An expectation value from energy bounds for a quadratic-plus-cubic potential in three dimensions

(a) A particle in three dimensions has H = −∇² + V with V = r³/2 + r²/4 (ħ²/2m = 1). E₀ is its lowest energy. Enclose ⟨r²⟩₀, the average in the eigenstate of energy E₀.
(b) As in (a), with V = r³ + r²/4.
(c) As in (a), with V = 9r³ + r²/4.

Bounds are rounded outwards (lower ones down, upper ones up). Gaps and percentages come from the rounded numbers as printed.

(a) The ground state has no node, so work among radial states. Here ∇²ψ = ψ″ + 2ψ′/r, with weight r².

If H + λO ≥ e, then E₀ + λ⟨O⟩₀ ≥ e. With an upper bound on E₀, each sign of λ bounds ⟨O⟩₀ from one side. Here O = r². The state ψ = e^(−a²r²/2) has ⟨rⁿ⁺²⟩/⟨rⁿ⟩ = (n + 3)/(2a²) and ⟨r⟩ = 2/(√π·a), and kinetic energy 3a²/2. So ⟨H⟩ = 3a²/2 + 2/(√π·a³) + 3/(8a²), which has a minimum near a = 1.07, and a = 13/12 gives E₀ ≤ 169/96 + 3456/(2197√π) + 54/169 < 2.9675. That decimal is used below.

For real W(r), integrating ‖ψ′ + Wψ‖² by parts gives H = A†A + U, with A = d/dr + W and U = V + div W − W², where div W = W′ + 2W/r (it is enough to treat ψ that vanish near r = 0). As A†A ≥ 0, H ≥ inf U, and a number lies under U if the difference can be written with no negative term.

With λ = 1, V becomes r³/2 + 5r²/4. For W = 3r/2 − 1/12 + 1/(60r),
  div W = 9/2 − 1/(6r) + 1/(60r²) and W² = 9r²/4 − r/4 + 41/720 − 1/(360r) + 1/(3600r²)
  U = r³/2 − r² + r/4 + 3199/720 − 59/(360r) + 59/(3600r²)
  r²(U − 161/40) = r⁵/2 − r⁴ + r³/4 + 301r²/720 − 59r/360 + 59/3600 = (r − 1/5)²[(r − 7/6)²(r/2 + 7/60) + (1/4)(r − 1)² + r/600 + 1/1080] + 13r²/3000 + 9r/2500 ≥ 0
so H + O ≥ 161/40 > 4.02. Hence ⟨O⟩₀ ≥ (161/40 − 2.9675) = 423/400 > 1.05.

With λ = −1/2, V becomes r³/2 − r²/4. For W = 13r/12 − 1/3 + 1/(8r),
  div W = 13/4 − 2/(3r) + 1/(8r²) and W² = 169r²/144 − 13r/18 + 55/144 − 1/(12r) + 1/(64r²)
  U = r³/2 − 205r²/144 + 13r/18 + 413/144 − 7/(12r) + 7/(64r²)
  r²(U − 599/288) = r⁵/2 − 205r⁴/144 + 13r³/18 + 227r²/288 − 7r/12 + 7/64 = (r − 3/2)²[(r − 1/3)²(r/2 + 29/72) + r/54 + 5/1296] + r⁴/144 ≥ 0
so H − (1/2)O ≥ 599/288 > 2.07. Hence ⟨O⟩₀ ≤ (599/288 − 2.9675)/(−1/2) = 6391/3600 < 1.78.

So 1.05 ≤ ⟨r²⟩₀ ≤ 1.78, a gap of 71% of the observable's standard deviation (1.03). Numerically (uncertified) ⟨r²⟩₀ ≈ 1.320. On the same scale the lower bound misses it by 26%, and the upper by 45%.

(b) The state ψ = e^(−a²r²/2) has ⟨rⁿ⁺²⟩/⟨rⁿ⟩ = (n + 3)/(2a²) and ⟨r⟩ = 2/(√π·a), and kinetic energy 3a²/2. So ⟨H⟩ = 3a²/2 + 4/(√π·a³) + 3/(8a²), which has a minimum near a = 1.21, and a = 6/5 gives E₀ ≤ 54/25 + 125/(54√π) + 25/96 < 3.727. That decimal is used below.

With λ = 2, V becomes r³ + 9r²/4. For W = 2r − 1/8 + 1/(32r),
  div W = 6 − 1/(4r) + 1/(32r²) and W² = 4r² − r/2 + 9/64 − 1/(128r) + 1/(1024r²)
  U = r³ − 7r²/4 + r/2 + 375/64 − 31/(128r) + 31/(1024r²)
  r²(U − 43/8) = r⁵ − 7r⁴/4 + r³/2 + 31r²/64 − 31r/128 + 31/1024 = (r − 1/4)²[r(r − 5/6)² + (5/12)(r − 127/120)² + 71/34560] + r/256 + 1/1024 ≥ 0
so H + 2O ≥ 43/8 = 5.375. Hence ⟨O⟩₀ ≥ (43/8 − 3.727)/2 = 103/125 = 0.824.

With λ = −2/3, V becomes r³ − 5r²/12. For W = 3r/2 − 1/2 + 3/(16r),
  div W = 9/2 − 1/r + 3/(16r²) and W² = 9r²/4 − 3r/2 + 13/16 − 3/(16r) + 9/(256r²)
  U = r³ − 8r²/3 + 3r/2 + 59/16 − 13/(16r) + 39/(256r²)
  r²(U − 83/30) = r⁵ − 8r⁴/3 + 3r³/2 + 221r²/240 − 13r/16 + 39/256 = (r − 1/3)²[(r − 4/3)²(r + 61/96) + (1/32)(r − 4/9)² + 3737/185328] + (69/2860)(r − 215/216)² ≥ 0
so H − (2/3)O ≥ 83/30 > 2.766. Hence ⟨O⟩₀ ≤ (83/30 − 3.727)/(−2/3) = 2881/2000 < 1.441.

So 0.824 ≤ ⟨r²⟩₀ ≤ 1.441, a gap of 76% of the observable's standard deviation (0.808). Numerically (uncertified) ⟨r²⟩₀ ≈ 1.0371. On the same scale the lower bound misses it by 26%, and the upper by 50%.

(c) The state ψ = e^(−a²r²/2) has ⟨rⁿ⁺²⟩/⟨rⁿ⟩ = (n + 3)/(2a²) and ⟨r⟩ = 2/(√π·a), and kinetic energy 3a²/2. So ⟨H⟩ = 3a²/2 + 36/(√π·a³) + 3/(8a²), which has a minimum near a = 1.83, and a = 9/5 gives E₀ ≤ 243/50 + 500/(81√π) + 25/216 < 8.459. That decimal is used below.

With λ = 9, V becomes 9r³ + 37r²/4. For W = 9r/2 − 1/4 + 1/(24r),
  div W = 27/2 − 1/(2r) + 1/(24r²) and W² = 81r²/4 − 9r/4 + 7/16 − 1/(48r) + 1/(576r²)
  U = 9r³ − 11r² + 9r/4 + 209/16 − 23/(48r) + 23/(576r²)
  r²(U − 35/3) = 9r⁵ − 11r⁴ + 9r³/4 + 67r²/48 − 23r/48 + 23/576 = (r − 1/6)²[9r(r − 2/3)² + 4(r − 7/12)² + 5/144] + r/216 + 1/864 ≥ 0
so H + 9O ≥ 35/3 > 11.666. Hence ⟨O⟩₀ ≥ (35/3 − 8.459)/9 = 9623/27000 > 0.356.

With λ = −4, V becomes 9r³ − 15r²/4. For W = 13r/4 − 3/4 + 3/(16r),
  div W = 39/4 − 3/(2r) + 3/(16r²) and W² = 169r²/16 − 39r/8 + 57/32 − 9/(32r) + 9/(256r²)
  U = 9r³ − 229r²/16 + 39r/8 + 255/32 − 39/(32r) + 39/(256r²)
  r²(U − 379/64) = 9r⁵ − 229r⁴/16 + 39r³/8 + 131r²/64 − 39r/32 + 39/256 = (r − 1/4)²[(r − 3/4)²(9r + 1467/400) + (1/50)(r − 31/8)²] + 19/4096 ≥ 0
so H − 4O ≥ 379/64 > 5.921. Hence ⟨O⟩₀ ≤ (379/64 − 8.459)/(−4) = 20297/32000 < 0.635.

So 0.356 ≤ ⟨r²⟩₀ ≤ 0.635, a gap of 80% of the observable's standard deviation (0.349). Numerically (uncertified) ⟨r²⟩₀ ≈ 0.4493. On the same scale the lower bound misses it by 27%, and the upper by 53%.